Temple and Schur bounds for V₃Cr as a cubane

Sites 1, 2, 3 are V⁴⁺ (s = 1/2); site 4 is Cr³⁺ (s = 3/2). H = Σ J Sᵢ·Sⱼ over 6 bonds (model values, cm⁻¹):
J = 80 on 1–3
J = 60 on 2–3
J = 50 on 1–2
J = 20 on 1–4, 2–4
J = 16 on 3–4
Bound E(S), the lowest energy of total spin S, and find the ground state's spin.

Bounds are rounded outwards (lower ones down, upper ones up), and the squared elements w and the terms of Schur's sum are rounded up. Errors and differences come from the printed numbers.

With S(…) summing spins, H is H₀ = 80 S₁·S₃ + 50 S(1,3)·S₂ + 20 S(1,2,3)·S₄ plus V = 10 S₂·S₃ − 4 S₃·S₄. If S(1,3) and S(1,2,3) have spins a and b, H₀ has Kambe's levels ε = 15 a(a+1) + 15 b(b+1) + 10 S(S+1) − 116.25. Piece by piece,
  10 S₂·S₃ ≥ −10×(1/2)×(1/2 + 1) = −7.5
  −4 S₃·S₄ ≥ −4×(1/2)×(3/2) = −3
So V ≥ −7.5 − 3 = −10.5.

By Weyl, a sector's nth level is at least its nth ε − 10.5; ρ is this bound for n = 2. Its first Kambe state has ⟨H⟩ = η ≥ E, where each bond of V adds J × projection factors × the dot product of the groups it joins. V's squared elements w to other states follow from 6j symbols, and only nonzero ones are listed. Temple gives E ≥ η − Σw/(ρ − η) if η < ρ. The Schur complement gives E ≥ L if L < ρ and Σ w/(ε − 10.5 − L) ≤ η − L.

S = 1, 3 multiplets: (a, b) = (0, 1/2) at ε = −85, (1, 1/2) at −55, (1, 3/2) at −10.
  η = −85 + 0 + 0 = −85, and ρ = −65.5.
  To (1, 1/2) at −55: w = (3×10 + 5×4)²×1/48 < 52.09
  To (1, 3/2) at −10: w = 4²×5/12 < 6.667
  Temple: E ≥ −85 − 58.757/19.5 ≥ −88.02.
  Schur: L = −87.48 works, as 52.09/21.98 + 6.667/66.98 ≤ 2.37 + 0.1 = 2.47 ≤ 2.48.

S = 2, 3 multiplets: (a, b) = (0, 1/2) at ε = −45, (1, 1/2) at −15, (1, 3/2) at 30.
  η = −45 + 0 + 0 = −45, and ρ = −25.5.
  To (1, 1/2) at −15: w = (10 − 4)²×3/16 = 6.75
  To (1, 3/2) at 30: w = 4²×3/4 = 12
  Temple: E ≥ −45 − 18.75/19.5 ≥ −45.97.
  Schur: L = −45.53 works, as 6.75/20.03 + 12/65.03 ≤ 0.337 + 0.185 = 0.522 ≤ 0.53.

Diagonalization certifies −86.831 ≤ E(1) ≤ −86.830. Errors from that upper end, relative to η − E ≈ −85 + 86.83 = 1.83, with Schur and Ritz keeping the lowest Kambe states exactly:
  Weyl: ≥ −95.5 (474%)
  Temple: ≥ −88.02 (65%)
  1 state: ≥ −87.48 (36%), ≤ −85 (100%)
  2 states: ≥ −86.856 (1.4%), ≤ −86.732 (5.4%)
With the true second level, about −54.95, in place of ρ, Temple's formula would give −85 − 58.757/30.05 ≈ −86.96, an error of 7.1%.

For other spins Weyl gives E(0) ≥ −40.5 from (1, 3/2), E(3) ≥ 79.5 from (1, 3/2). So S = 1 is lowest, by between −45.53 + 86.83 = 41.3 and −45 + 86.831 = 41.831 cm⁻¹.